A one-dimensional mixture of three Bose gases and two Fermi gases with contact repulsion

Spinless particles fill an infinite line, with ħ = 1, total density 1 and pair potentials λc δ(x − x′). We bound the ground-state energy per particle, E, at λ = 0.02, 0.1, 1 and 5.

Species | Density | Mass | c with A | c with B | c with C | c with D | c with E
A (boson) | 0.1 | 1 | 5 | 4 | 5 | 4 | 3
B (boson) | 0.3 | 1 | 4 | 8 | 2 | 1 | 0
C (boson) | 0.1 | 1 | 5 | 2 | 8 | 3 | 0
D (fermion) | 0.1 | 1 | 4 | 1 | 3 | – | 1
E (fermion) | 0.4 | 1 | 3 | 0 | 0 | 1 | –

Bounds on E and e(γ) are rounded outwards (lower ones down, upper ones up). Gaps come from the printed numbers.

A Lieb–Liniger gas of density n, inverse mass μ and coupling g has the energy density μn³e(γ)/2, with γ = g/(μn). Here e rises from γ at weak coupling to π²/3, and is enclosed from its integral equation, at the unrounded γ. The lowest state of any symmetry is bosonic, so this is a lower bound for any set of species that share μ and g. Split H into such pieces, where the μ's of those that hold a species add to at most its 1/mass, and the g's of those that hold a pair to at most its λc. The pieces' energies add to a lower bound. Like fermions never meet, so their coupling counts as ∞.

λ | Piece | n | μ | g | γ | e(γ) ≥ | Energy
0.02 | ABCD | 0.6 | 0.12 | 0.02 | 0.278 | 0.2206 | 0.00286
0.02 | ABC | 0.5 | 0.18 | 0.02 | 0.222 | 0.1809 | 0.00204
0.02 | ADE | 0.6 | 0.0063 | 0.02 | 5.29 | 1.815 | 0.00123
0.02 | AB | 0.4 | 0.29 | 0.04 | 0.345 | 0.2665 | 0.00247
0.02 | CD | 0.2 | 0.086 | 0.04 | 2.33 | 1.158 | 0.00040
0.02 | B | 0.3 | 0.41 | 0.08 | 0.650 | 0.4548 | 0.00252
0.02 | C | 0.1 | 0.614 | 0.08 | 1.30 | 0.7791 | 0.00024
0.02 | D | 0.1 | 0.7877 | ∞ | ∞ | 3.289 | 0.00130
0.02 | E | 0.4 | 0.9937 | ∞ | ∞ | 3.289 | 0.10458
So E ≥ 0.1176. Unused coupling: AC 0.06, AD 0.04, AE 0.04.
0.1 | ABCD | 0.6 | 0.2 | 0.1 | 0.833 | 0.55472 | 0.01198
0.1 | ABC | 0.5 | 0.18 | 0.1 | 1.11 | 0.69236 | 0.00779
0.1 | ADE | 0.6 | 0.031 | 0.1 | 5.38 | 1.8287 | 0.00612
0.1 | AB | 0.4 | 0.28 | 0.2 | 1.79 | 0.97338 | 0.00872
0.1 | CD | 0.2 | 0.31 | 0.2 | 3.23 | 1.4096 | 0.00175
0.1 | B | 0.3 | 0.34 | 0.4 | 3.92 | 1.5681 | 0.00720
0.1 | C | 0.1 | 0.31 | 0.4 | 12.9 | 2.4811 | 0.00038
0.1 | D | 0.1 | 0.459 | ∞ | ∞ | 3.2898 | 0.00076
0.1 | E | 0.4 | 0.969 | ∞ | ∞ | 3.2898 | 0.10201
So E ≥ 0.1467. Unused coupling: AC 0.3, AD 0.2, AE 0.2.
1 | ABCD | 0.6 | 0.39 | 1 | 4.27 | 1.638 | 0.0690
1 | ABC | 0.5 | 0.24 | 1 | 8.33 | 2.177 | 0.0327
1 | ADE | 0.6 | 0.21 | 1 | 7.94 | 2.140 | 0.0485
1 | AE | 0.5 | 0.16 | 2 | 25.0 | 2.823 | 0.0282
1 | CD | 0.2 | 0.37 | 2 | 27.0 | 2.854 | 0.0042
1 | B | 0.3 | 0.37 | 6 | 54.1 | 3.059 | 0.0153
1 | D | 0.1 | 0.03 | ∞ | ∞ | 3.289 | 0.00005
1 | E | 0.4 | 0.63 | ∞ | ∞ | 3.289 | 0.0663
So E ≥ 0.264. Unused coupling: AB 2, AC 3, AD 2, CC 4.
5 | ABCD | 0.6 | 0.56 | 5 | 14.9 | 2.567 | 0.1553
5 | ADE | 0.6 | 0.437 | 5 | 19.1 | 2.700 | 0.1274
5 | BC | 0.4 | 0.437 | 5 | 28.6 | 2.876 | 0.0402
5 | A | 0.1 | 0.003 | 15 | 50000 | 3.288 | 5×10⁻⁶
5 | B | 0.3 | 0.003 | 30 | 33300 | 3.288 | 0.0001
5 | C | 0.1 | 0.003 | 30 | 100000 | 3.288 | 5×10⁻⁶
5 | D | 0.1 | 0.003 | ∞ | ∞ | 3.289 | 5×10⁻⁶
5 | E | 0.4 | 0.563 | ∞ | ∞ | 3.289 | 0.0593
So E ≥ 0.382. Unused coupling: AB 15, AC 20, AD 10, AE 10, CD 10.

From above, a group of species shares one Lieb–Liniger wavefunction, with μ averaged over its particles and g over its pairs. Groups that overlap are independent, and add the mean field λc n n′ for each two of their species. Separate domains divide the line; n is then the density inside one, and its energy is weighted by its share.

λ | Group | Domain (share) | n | μ | g | γ | e(γ) ≤ | Energy
0.02 | AC | 1 (1) | 0.2 | 1 | 0.115 | 0.575 | 0.4112 | 0.00164
0.02 | B | 1 (1) | 0.3 | 1 | 0.16 | 0.533 | 0.3863 | 0.00522
0.02 | D | 1 (1) | 0.1 | 1 | ∞ | ∞ | 3.290 | 0.00165
0.02 | E | 1 (1) | 0.4 | 1 | ∞ | ∞ | 3.290 | 0.10528
Mean field adds 0.00880, so E ≤ 0.1226.
0.1 | AC | 1 (1) | 0.2 | 1 | 0.575 | 2.88 | 1.319 | 0.00528
0.1 | B | 1 (1) | 0.3 | 1 | 0.8 | 2.67 | 1.261 | 0.01702
0.1 | D | 1 (1) | 0.1 | 1 | ∞ | ∞ | 3.290 | 0.00165
0.1 | E | 1 (1) | 0.4 | 1 | ∞ | ∞ | 3.290 | 0.10528
Mean field adds 0.04400, so E ≤ 0.1733.
1 | A | 1 (0.14) | 5/7 | 1 | 5 | 7.00 | 2.043 | 0.0521
1 | B | 2 (0.86) | 15/43 | 1 | 8 | 22.9 | 2.787 | 0.0509
1 | CD | 2 (0.86) | 10/43 | 1 | ∞ | ∞ | 3.290 | 0.0178
1 | E | 2 (0.86) | 20/43 | 1 | ∞ | ∞ | 3.290 | 0.1423
Mean field adds 0.1512, so E ≤ 0.415.
5 | A | 1 (0.14) | 5/7 | 1 | 25 | 35.0 | 2.946 | 0.0752
5 | BC | 2 (0.72) | 5/9 | 1 | 28.75 | 51.8 | 3.051 | 0.1883
5 | E | 2 (0.72) | 5/9 | 1 | ∞ | ∞ | 3.290 | 0.2031
5 | D | 3 (0.14) | 5/7 | 1 | ∞ | ∞ | 3.290 | 0.0839
So E ≤ 0.551.

Method | λ = 0.02 | λ = 0.1 | λ = 1 | λ = 5
E ≥, pieces of one species (0.04 s per λ) | 0.1129 | 0.1258 | 0.148 | 0.153
E ≥, pieces of up to two species (0.1 s) | 0.1168 | 0.1421 | 0.222 | 0.291
E ≥, pieces of up to three species (0.2 s) | 0.1175 | 0.1462 | 0.254 | 0.369
E ≥, pieces of up to four species (0.2 s) | 0.1176 | 0.1467 | 0.264 | 0.382
E ≥, pieces of up to five species (0.2 s) | 0.1176 | 0.1467 | 0.264 | 0.382
E ≤, all independent | 0.1228 | 0.1749 | 0.639 | 2.604
E ≤, one group | 1.6450 | 1.6450 | 1.645 | 1.645
E ≤, all apart | 0.3964 | 0.6437 | 1.290 | 1.559
E ≤, best grouping | 0.1226 | 0.1733 | 0.415 | 0.551
best gap/upper bound | 4.1% | 15% | 36% | 31%